20 free fermions in a floor plan of nine rectangles

A B · ·
C D E F
G H · I

The lettered columns are 1, 1, 2 and 1 wide, and the rows, from the top, 1, 3 and 2 high. Spinless fermions fill the lowest 20 levels λₙ of the continuum −∇² in their union, which has hard walls. Bound each level and the total energy. How evenly do they spread?

Bounds are rounded outwards (lower ones down, upper ones up). Gaps and percentages come from the printed bounds.

With area 23, the Li–Yau bound on the sum is 2π×20²/23 ≥ 109.2. Cutting the region into rectangles, and freeing each side that isn't entirely wall, lowers every level. A rectangle's levels are π² times the sum of (half-waves/length)² along x and y:

piece | size | hard on | levels/π²
ABCD | 2×4 | left, top | (1/4)² + (1/8)² = 5/64; (1/4)² + (3/8)² = 13/64; (1/4)² + (5/8)² = 29/64; (3/4)² + (1/8)² = 37/64; (3/4)² + (3/8)² = 45/64; (1/4)² + (7/8)² = 53/64; (3/4)² + (5/8)² = 61/64; (1/4)² + (9/8)² = 85/64; (3/4)² + (7/8)² = 85/64; too high: (5/4)² + (1/8)² = 101/64
EF | 3×3 | right, top | (1/6)² + (1/6)² = 1/18; (1/6)² + (1/2)² = 5/18; (1/2)² + (1/6)² = 5/18; (1/2)² + (1/2)² = 1/2; (1/6)² + (5/6)² = 13/18; (5/6)² + (1/6)² = 13/18; (1/2)² + (5/6)² = 17/18; (5/6)² + (1/2)² = 17/18; too high: (1/6)² + (7/6)² = 25/18
GH | 2×2 | left, right, bottom | (1/2)² + (1/4)² = 5/16; (1/2)² + (3/4)² = 13/16; 1 + (1/4)² = 17/16; too high: 1 + (3/4)² = 25/16
I | 1×2 | left, right, bottom | 1 + (1/4)² = 17/16; too high: 1 + (3/4)² = 25/16

Hard partitions raise every level:

piece | size | levels/π²
ABCDGH | 2×6 | (1/2)² + (1/6)² = 5/18; (1/2)² + (1/3)² = 13/36; (1/2)² + (1/2)² = 1/2; (1/2)² + (2/3)² = 25/36; (1/2)² + (5/6)² = 17/18; 1 + (1/6)² = 37/36; 1 + (1/3)² = 10/9; (1/2)² + 1 = 5/4; 1 + (1/2)² = 5/4; 1 + (2/3)² = 13/9; (1/2)² + (7/6)² = 29/18; too high: 1 + (5/6)² = 61/36
EF | 3×3 | (1/3)² + (1/3)² = 2/9; (1/3)² + (2/3)² = 5/9; (2/3)² + (1/3)² = 5/9; (2/3)² + (2/3)² = 8/9; (1/3)² + 1 = 10/9; 1 + (1/3)² = 10/9; (2/3)² + 1 = 13/9; 1 + (2/3)² = 13/9; too high: (1/3)² + (4/3)² = 17/9
I | 1×2 | 1 + (1/2)² = 5/4; too high: 1 + 1 = 2

Crouzeix–Raviart levels μₙ on triangles of diameter at most h give 1/λₙ ≤ 1/μₙ + (0.1893h)² (Liu). This proves λ₂₃ ≥ 16, which lets the Lehmann–Goerisch method turn 22 piecewise polynomial Ritz functions into lower bounds. Level by level, there are four lower bounds and two upper ones:

n | ≥ cut | ≥ enclosing 5×6 box | ≥ Liu | ≥ Lehmann | ≤ Ritz | ≤ partitioned
1 | 0.54 | 0.66 | 1.31 | 1.32534 | 1.32535 | 2.20
2 | 0.77 | 1.49 | 2.35 | 2.36227 | 2.36228 | 2.75
3 | 2.00 | 1.85 | 3.12 | 3.14517 | 3.14518 | 3.57
4 | 2.74 | 2.67 | 4.08 | 4.10797 | 4.10799 | 4.94
5 | 2.74 | 2.86 | 4.64 | 4.67584 | 4.67586 | 5.49
6 | 3.08 | 3.82 | 5.19 | 5.22891 | 5.22893 | 5.49
7 | 4.47 | 4.04 | 6.30 | 6.35645 | 6.35647 | 6.86
8 | 4.93 | 4.64 | 7.09 | 7.15907 | 7.15910 | 8.78
9 | 5.70 | 4.78 | 7.18 | 7.24441 | 7.24443 | 9.33
10 | 6.93 | 5.96 | 8.91 | 9.00687 | 9.00691 | 10.15
11 | 7.12 | 6.02 | 9.50 | 9.62708 | 9.62716 | 10.97
12 | 7.12 | 6.59 | 10.00 | 10.12217 | 10.12224 | 10.97
13 | 8.01 | 7.24 | 10.18 | 10.30096 | 10.30103 | 10.97
14 | 8.17 | 7.41 | 11.01 | 11.14207 | 11.14214 | 12.34
15 | 9.32 | 7.93 | 11.46 | 11.60261 | 11.60265 | 12.34
16 | 9.32 | 8.43 | 11.62 | 11.76522 | 11.76532 | 12.34
17 | 9.40 | 8.78 | 12.47 | 12.62891 | 12.62918 | 14.26
18 | 10.48 | 10.14 | 12.80 | 12.96965 | 12.96985 | 14.26
19 | 10.48 | 10.26 | 13.80 | 13.99290 | 13.99325 | 14.26
20 | 13.10 | 10.40 | 14.89 | 15.11576 | 15.11723 | 15.91

Below, bracketing sums the cut and partitioned columns, and the finer Liu row and the last row sum theirs. The other rows are separate runs. Rows with a polynomial degree use Lehmann–Goerisch and Ritz, on meshes that are plain or graded towards the re-entrant corners. Liu's totals are compared with the last upper bound.

method | size | total ≥ | total ≤ | gap/upper | time
bracketing | 4 and 3 pieces | 126 | 189 | 33% | –
Liu, h = 0.56 | 596 edges | 145.3 | – | 14% | 0.1 s
Liu, h = 0.14 | 9872 edges | 167.9 | – | 1.2% | 2.3 s
degree 2 | 181 functions | no bound, as Ritz value 22 is 16.81 | 177.9 | – | 10 ms
degree 3 | 427 functions | 163.4 | 170.5 | 4.2% | 40 ms
degree 3, graded | 769 functions | 165.7 | 170.2 | 2.6% | 60 ms
degree 5, graded | 3171 functions | 169.8796 | 169.8826 | 0.0018% | 0.2 s

A uniform gas would have 0.870 particles per unit area. The trial determinant has these densities, uncertified and rounded one by one:

0.74 0.66    ·    ·
0.86 1.14 0.98 0.80
0.78 0.78    · 0.61